An entropy bound for a polygonal well

(a) A particle in the plane has H = −∇² + N (ħ²/2m = 1), where N = max[−3x − 3y, 3x − y, x + 2y, −x]. Enclose its lowest energy E₀.
(b) As in (a), with N = max[−3x − 3y, 4x − y, x + 2y, −x].
(c) As in (a), with N = max[−3x − 3y, 6x − y, x + 2y, −x].

Bounds are rounded outwards (lower ones down, upper ones up). Percentage gaps come from the rounded numbers as printed.

(a) Cut the polygon N ≤ 1 into triangles from the origin. The polygon's sides are
  −3x − 3y = 1 from (−1, 2/3) to (1/6, −1/2): area 7/36, |∇N|² = 18
  3x − y = 1 from (1/6, −1/2) to (3/7, 2/7): area 11/84, |∇N|² = 10
  x + 2y = 1 from (3/7, 2/7) to (−1, 1): area 5/14, |∇N|² = 5
  −x = 1 from (−1, 1) to (−1, 2/3): area 1/6, |∇N|² = 1
So its area is A = 7/36 + 11/84 + 5/14 + 1/6 = 107/126, and |∇N|² has the mean μ = (7/2 + 55/42 + 25/14 + 1/6)/(107/126) = 852/107.

The logarithmic Sobolev inequality and Gibbs's principle give βE₀ ≥ 2 + ln(πβ/Z) for every β > 0, where Z = ∫exp(−βN) = 2A/β². The best β makes the right side 3. The logarithmic Sobolev bound is E₀ ≥ 3(π/(2eA))^(1/3) = 3(63π/(107e))^(1/3) > 2.63.

The state exp(−aN²/2) has the energy μa + √(π/(4a)). The best width of the trial state gives E₀ ≤ 3(πμ/16)^(1/3) = 3(213π/428)^(1/3) < 3.49.

So 2.63 ≤ E₀ ≤ 3.49, a gap of 25% of the upper bound. A grid gives about 2.95 (uncertified).

(b) The polygon's sides are
  −3x − 3y = 1 from (−1, 2/3) to (2/15, −7/15): area 17/90, |∇N|² = 18
  4x − y = 1 from (2/15, −7/15) to (1/3, 1/3): area 1/10, |∇N|² = 17
  x + 2y = 1 from (1/3, 1/3) to (−1, 1): area 1/3, |∇N|² = 5
  −x = 1 from (−1, 1) to (−1, 2/3): area 1/6, |∇N|² = 1
So its area is A = 17/90 + 1/10 + 1/3 + 1/6 = 71/90, and |∇N|² has the mean μ = (17/5 + 17/10 + 5/3 + 1/6)/(71/90) = 624/71.

The logarithmic Sobolev bound is E₀ ≥ 3(π/(2eA))^(1/3) = 3(45π/(71e))^(1/3) > 2.70.

The best width of the trial state gives E₀ ≤ 3(πμ/16)^(1/3) = 3(39π/71)^(1/3) < 3.60.

So 2.70 ≤ E₀ ≤ 3.60, a gap of 25% of the upper bound. A grid gives about 3.03 (uncertified).

(c) The polygon's sides are
  −3x − 3y = 1 from (−1, 2/3) to (2/21, −3/7): area 23/126, |∇N|² = 18
  6x − y = 1 from (2/21, −3/7) to (3/13, 5/13): area 37/546, |∇N|² = 37
  x + 2y = 1 from (3/13, 5/13) to (−1, 1): area 4/13, |∇N|² = 5
  −x = 1 from (−1, 1) to (−1, 2/3): area 1/6, |∇N|² = 1
So its area is A = 23/126 + 37/546 + 4/13 + 1/6 = 1187/1638, and |∇N|² has the mean μ = (23/7 + 1369/546 + 20/13 + 1/6)/(1187/1638) = 12282/1187.

The logarithmic Sobolev bound is E₀ ≥ 3(π/(2eA))^(1/3) = 3(819π/(1187e))^(1/3) > 2.78.

The best width of the trial state gives E₀ ≤ 3(πμ/16)^(1/3) = 3(6141π/9496)^(1/3) < 3.80.

So 2.78 ≤ E₀ ≤ 3.80, a gap of 27% of the upper bound. A grid gives about 3.14 (uncertified).